Quantum bond vibrations in the dianion of tetracene, C₁₈H₁₂²⁻

In a Su–Schrieffer–Heeger model without Coulomb terms, 20 π electrons in all, each of spin ½, move on 18 carbon atoms, bonded along 1–2–3–4–5–6–7–8–9–10–11–12–13–14–15–16–17–18–1, 4–17, 6–15, 8–13. The one-electron matrix h has −t on each of the 21 bonds, and each t is the coordinate of its own untruncated oscillator, with the potential (t − 1)²/κ and the quantum ω. In units of an unstrained bond's hopping, κ = 1 and ω = 0.2. Enclose the ground energy E, counted from the free oscillators' zero-point energy.

Bounds are rounded outwards (lower ones down, upper ones up), and both terms of a bond's energy are rounded so as to lower it. The tables' gaps come from the printed numbers.

At t = 1, det(x + h) = (x − 1)(x + 1)(x⁴ + 2x³ − 2x² − 3x + 1)(x⁴ − 2x³ − 2x² + 3x + 1)(x⁴ + 2x³ − 4x² − 5x + 5)(x⁴ − 2x³ − 4x² + 5x + 5). The occupied Hückel levels are −2.467, −2.194, −1.777, −1.467, −1.295, −1.194, −1.000, −0.777, −0.295, 0.295, which before rounding give −24.341. A Lewis structure that doubles 1–18, 2–3, 4–17, 5–6, 7–8, 9–10, 11–12, 13–14, at t = 2, gives E ≤ −8·3 = −24.

At any geometry the electrons' energy is at least −tr|X| + 2μ, with X = h − μ, and tr|X| ≤ tr(A + XA⁻¹X)/2 for every matrix A > 0. That is quadratic in the t's, so H lies above a set of softened harmonic oscillators. For μ = 0 and a diagonal A, each atom adds −A/2. A bond gains −ct², with c the mean of 1/A on its two atoms, and its ground energy is −c/(1 − κc) + (ω/2)(√(1 − κc) − 1).
A = 2.5, as in McClelland's bound, gives E ≥ −18·1.25 − 21(0.6667 + 0.0226) = −36.9753. Better, take A = 2.4 on the twelve atoms with two bonds and 2.8 on the six atoms with three bonds:
six bonds of type 2–2: c = 5/12, 1 − κc = 7/12, energy −0.7143 − 0.0237
twelve bonds of type 2–3: c = 65/168, 1 − κc = 103/168, energy −0.6311 − 0.0217
three bonds of type 3–3: c = 5/14, 1 − κc = 9/14, energy −0.5556 − 0.0199
So E ≥ −(12·2.4 + 6·2.8)/2 − 6·0.738 − 12·0.6528 − 3·0.5755 = −36.7881.

From above, relaxing the bonds to t = 1 + κp, with p the bond order, moves the levels to −3.83, −3.46, −2.85, −2.35, −2.06, −1.91, −1.54, −1.31, −0.46, 0.46, at an elastic cost of 7.142. From the unrounded levels, that determinant gives E ≤ −31.472, and mixing in states with one phonon and one electron–hole pair gives E ≤ −31.658 (50 ms). The unrounded levels' HOMO–LUMO gap goes from 0.483 to 0.849. The tables give upper minus lower bound relative to the upper bound's gain over Hückel, here 7.317. The choice A = |X|, with μ at the Fermi level, makes the inequality exact at one geometry. At the relaxed one its diagonal is 2.21, 2.21, 2.13, 2.50, 2.00, 2.51, 2.00, 2.50, 2.13, 2.21, 2.21, 2.13, 2.50, 2.00, 2.51, 2.00, 2.50, 2.13. The first two rows are worked above, and each later bound is a separate certificate with a full matrix A.
A | E ≥ | gap
a number | −36.9753 | 73%
by number of bonds | −36.7881 | 70%
|X| with every t ≈ 1.58 | no bound: the oscillators are unstable | undefined
|X| at the relaxed geometry | −32.546 | 12%
optimized (30 ms) | −32.372 | 9.8%

At the relaxed geometry the comparison potential touches the true one and is convex, so for classical nuclei that geometry is the global minimum (to 10⁻⁶ in energy). The optimized A leaves frequencies of 0.44 to 0.78 times ω. Against the determinant it loses 0.900, 9.7% of that in the potential's minimum and 90.3% in zero-point energy, while the phonon admixture gains 0.186. Uncertified:
bonds | Hückel p | relaxed t | mean t in the lower bound
1–2, 10–11 | 0.65 | 1.64 | 1.61
1–18, 2–3, 9–10, 11–12 | 0.65 | 1.66 | 1.66
3–4, 8–9, 12–13, 17–18 | 0.58 | 1.59 | 1.55
4–5, 7–8, 13–14, 16–17 | 0.53 | 1.51 | 1.53
4–17, 8–13 | 0.50 | 1.51 | 1.47
5–6, 6–7, 14–15, 15–16 | 0.58 | 1.60 | 1.57
6–15 | 0.46 | 1.42 | 1.42

one change | range of relaxed t | E ≥, relaxed A | E ≥, optimized A | E ≤ | gap
ω = 0.03 | as above | −31.634 | −31.625 | −31.503 | 1.7%
ω = 0.3 | as above | −33.083 | −32.766 | −31.736 | 14%
ω = 0.5 | as above | −34.156 | −33.496 | −31.872 | 22%
ω = 1 | as above | −36.840 | −35.133 | −32.139 | 38%
κ = 0.1 | 1.05 to 1.07 | −25.172 | −25.170 | −25.081 | 12%
κ = 0.2 | 1.09 to 1.13 | −25.998 | −25.989 | −25.818 | 12%
κ = 0.3 | 1.13 to 1.20 | −26.819 | −26.801 | −26.553 | 11%
κ = 1.2 | 1.49 to 1.79 | unstable | −33.947 | −33.109 | 9.6%
κ = 1.5 | 1.59 to 1.99 | unstable | −36.309 | −35.282 | 9.4%